A nuclear rotor with two frozen quasiparticles at spin 11: bounds from sums of squares

A rigid core with rotational constants a_k = 3, 1, 6 carries a fixed angular momentum j = (9/2, 0, 9/2). Its energy is Σ a_k (S_k − j_k)², less the constant 182.25. On the 23 states of S = 11, with [S_x, S_y] = iS_z,
H = 3 S_x² + S_y² + 6 S_z² − 27 S_x − 54 S_z.
Bound the lowest eigenvalue E.

Bounds are rounded outwards (lower ones down, upper ones up). Gaps and percentages come from the printed numbers, unless stated otherwise.

A coherent state along the unit vector n has ⟨S_x²⟩ = 115.5 n_x² + 5.5, so ⟨H⟩ = 346.5 n_x² + 115.5 n_y² + 693 n_z² − 297 n_x − 594 n_z + 55. At n = (√0.415, 0.57, 0.51), E ≤ −77.6. At the unrounded minimum the curvatures of ⟨H⟩/S are 16.68 and 85.19, so harmonic fluctuations would lower its −77.71 by (√85.19 − √16.68)²/4, to −84.33 (uncertified). With m the projection on the unrounded best n, the states m = 10 and 9 lie 50.9 and 101 above m = 11, and |⟨11|H|9⟩| ≈ 24.8. Mixing m ≥ 9 gives E ≤ −83.58, m ≥ 7 gives E ≤ −85.06, m ≥ 3 gives E ≤ −86.90 and m ≥ −5 gives E ≤ −89.73.

Berezin–Lieb. H is an integral over coherent-state projectors, which resolve the identity, of a function found by S_x → 12 n_x and S_x² → 12·12.5 n_x² − 6. So E is at least that function's minimum on the sphere. The function is 450 n_x² + 150 n_y² + 900 n_z² − 324 n_x − 648 n_z − 60. Adding −150 (n² − 1) and completing squares, E ≥ −60 + 150 − 162²/300 − 324²/750 ≥ −137.5.

Real squares. Adding −1 times the Casimir S_x² + S_y² + S_z² = 132 gives H − 132 = 2 S_x² + 5 S_z² − 27 S_x − 54 S_z. Completing each square, E ≥ 132 − 13.5²/2 − 27²/5 ≥ −105.0. Equality would need the sharp values S_x = 6.75 and S_z = 5.4, against ΔS_y ΔS_z ≥ |⟨S_x⟩|/2 = 3.375.

Complex squares are positive too, and bring in the commutators:
A = 2.02 S_x + 0.08 iS_y − 13.355, A†A = 4.0804 S_x² + 0.0064 S_y² − 53.9542 S_x − 0.1616 S_z + 178.356025,
B = 5.02 S_z − 0.29 iS_y − 26.96, B†B = 0.0841 S_y² + 25.2004 S_z² − 1.4558 S_x − 270.6784 S_z + 726.8416.
With −0.98 times the Casimir,
H − 129.36 = 2.02 S_x² + 0.02 S_y² + 5.02 S_z² − 27 S_x − 54 S_z = A†A/2.02 + B†B/5.02 + r S_y² − 13.355²/2.02 − 26.96²/5.02,
where r = 0.02 − 0.08²/2.02 − 0.29²/5.02 ≈ 7.9×10⁻⁵ > 0. So E ≥ 129.36 − 13.355²/2.02 − 26.96²/5.02 ≥ −103.73.

Diagonalization gives E ≤ −89.8006, which is about 12.1 below the best coherent state's −77.71. Gaps are shares of that 12.1. The ground state's unrounded moments give ⟨A†A/2.02⟩ ≈ 10, ⟨B†B/5.02⟩ ≈ 3.8 and ⟨r S_y²⟩ ≈ 0.0025. The harmonic estimate is too high by 45%. The best sums of squares of polynomials of degree d in the spin give these bounds, beside the (uncertified) moments of their dual solutions. Each row has its own certificate, which isn't printed, so d = 1 can beat the rounded squares above.
d | operators | E ≥ | gap | ⟨S_x²⟩ | ⟨S_y²⟩ | ⟨S_z²⟩ | ⟨S_x⟩ | ⟨S_z⟩ | time
1 | 4 | −103.7146 | 115% | 43.87 | 59.12 | 29.02 | 6.61 | 5.37 | 20 ms
2 | 9 | −89.9561 | 1.3% | 65.32 | 33.17 | 33.50 | 7.86 | 5.70 | 60 ms
3 | 16 | −89.8017 | 0.0091% | 66.07 | 32.29 | 33.64 | 7.91 | 5.71 | 0.2 s
exact | – | −89.8007 | – | 66.07 | 32.28 | 33.64 | 7.91 | 5.71 | –

For other spins, with the linear terms multiplied by S/11, the energy, that scale and each method's gap are below. The row S = 11 uses the figures above, and the others unrounded ones.
S | E ≤ | scale | Berezin–Lieb | real squares | d = 1 | d = 2
5/2 | 0.0 | 2.30 | 613% | 147% | 120% | 0.013%
11/2 | −16.5 | 6.39 | 398% | 109% | 93% | 0.12%
11 | −89.8 | 12.1 | 394% | 126% | 115% | 1.3%
22 | −404.6 | 17.9 | 543% | 207% | 199% | 9.7%
44 | −1727.7 | 27.3 | 727% | 304% | 298% | 17%